Quantum free energy of a double well coupled to two oscillators at T = 1/2

With ħ and Boltzmann's constant 1, H = (p_x² + p_y² + p_z²)/2 + V on the whole of space, and V = −(1/2)x² + (1/2)(−x + y)² + (9/2)(−(1/2)x + z)² + (1/4)x⁴. Bound F = −T ln Z, where Z = tr e^(−H/T).

Bounds are rounded outwards (lower ones down, upper ones up), and the gaps between them come from the printed numbers, unless stated otherwise.

Expanded, V = (1/4)x⁴ + (9/8)x² − xy − (9/2)xz + (1/2)y² + (9/2)z².

Take a Gaussian state centred at 0 with covariances [13/20, 21/40, 11/40; 21/40, 47/40, 1/4; 11/40, 1/4, 3/10] in position and [1, −1/9, −4/9; −1/9, 2/3, 0; −4/9, 0, 13/9] in momentum. By Wick, ⟨x⁴⟩ ≈ 1.2675, ⟨x²⟩ ≈ 0.6500, ⟨xy⟩ ≈ 0.5250, ⟨xz⟩ ≈ 0.2750, ⟨y²⟩ ≈ 1.1750 and ⟨z²⟩ ≈ 0.3000, so ⟨H⟩ ≈ 1.555556 + 0.316875 + 0.731250 − 0.525000 − 1.237500 + 0.587500 + 1.350000 ≈ 2.77868. The covariances' product has eigenvalues (n + ½)² = 0.252866, 0.301457, 0.951232, and those Bose occupations give the entropy S = Σ[(n + 1)ln(n + 1) − n ln n] ≈ 1.14495. Any state has ⟨H⟩ − TS ≥ F (Gibbs–Bogoliubov), so F ≤ 2.2063.

Oscillator states |n,m,l⟩ of frequencies 2, 1 and 3 about (−1/2, −1/2, −1/4) have ⟨H⟩ = (3/32)n² + (59/32)n + m + 3l + 45/16, whose lowest values are 2.813, 3.813, 4.750, 4.813, 5.750, 5.813, 5.813. By Peierls's inequality their Boltzmann factors sum to at most Z, so all those with n, m, l ≤ 9 together give F ≤ 2.7282.

From below, V = (43/24)x² − xy − (9/2)xz + (1/2)y² + (9/2)z² − 4/9 + P with P = (1/4)(x² − 4/3)² ≥ 0. Dropping P lowers every level, and leaves a harmonic well with floor −4/9, Hessian [43/12, −1, −9/2; −1, 1, 0; −9/2, 0, 9] and ω² = 0.138078, 1.878365, 11.566891. The floor plus Σ T ln(2 sinh(ω/2T)), about −0.44444 − 0.13696 + 0.65193 + 1.69995, gives F ≥ 1.7704.

Another split, picked for its gap in a larger basis, is V = (21/8)x² − xy − (9/2)xz + (1/2)y² + (9/2)z² − 9/4 + P with P = (1/4)(x² − 3)². Now keep P, and let Π project on the harmonic well's states of few quanta. The levels of ΠHΠ bound F from above. Replacing P by the smaller PΠ(ΠPΠ)⁻¹ΠP (Bazley–Fox) bounds it from below, and changes only finitely many harmonic levels, so the rest sum exactly. Gaps are relative to the estimated mean energy above V's minimum, Δ ≈ 3.00.
quanta | states | F ≥ | F ≤ | gap/Δ | time
1 | 4 | 1.707 | 2.335 | 21% | 0.01 s
2 | 10 | 2.005 | 2.214 | 7.0% | 0.02 s
3 | 20 | 2.107 | 2.166 | 2.0% | 0.02 s
4 | 35 | 2.132 | 2.152 | 0.67% | 0.04 s
6 | 84 | 2.1407 | 2.1437 | 0.10% | 0.1 s
8 | 165 | 2.14143 | 2.14191 | 0.016% | 0.3 s
11 | 364 | 2.141536 | 2.141571 | 0.0012% | 2 s
14 | 680 | 2.1415430 | 2.1415460 | 0.00010% | 5 s
With 20 states the first levels lie in [2.413, 2.417], [2.823, 2.833], [3.30, 3.57], [3.75, 3.78], [3.80, 4.23], [4.00, 4.50], [4.38, 5.15]. With the first split, 84 states would leave an unrounded gap of 1.4% of Δ. That split's harmonic bound beats the first row's lower bound.

These are the bounds on F over a range of temperatures, with each simple method's parameters chosen anew.
T | harmonic: F ≥ | 680 states | Gaussian: F ≤ | Peierls: F ≤
1 | 0.739 | [1.246, 1.248] | 1.364 | 2.135
1/2 | 1.770 | [2.141, 2.142] | 2.207 | 2.729
1/4 | 2.069 | [2.365, 2.366] | 2.406 | 2.808
1/8 | 2.149 | [2.409, 2.410] | 2.440 | 2.813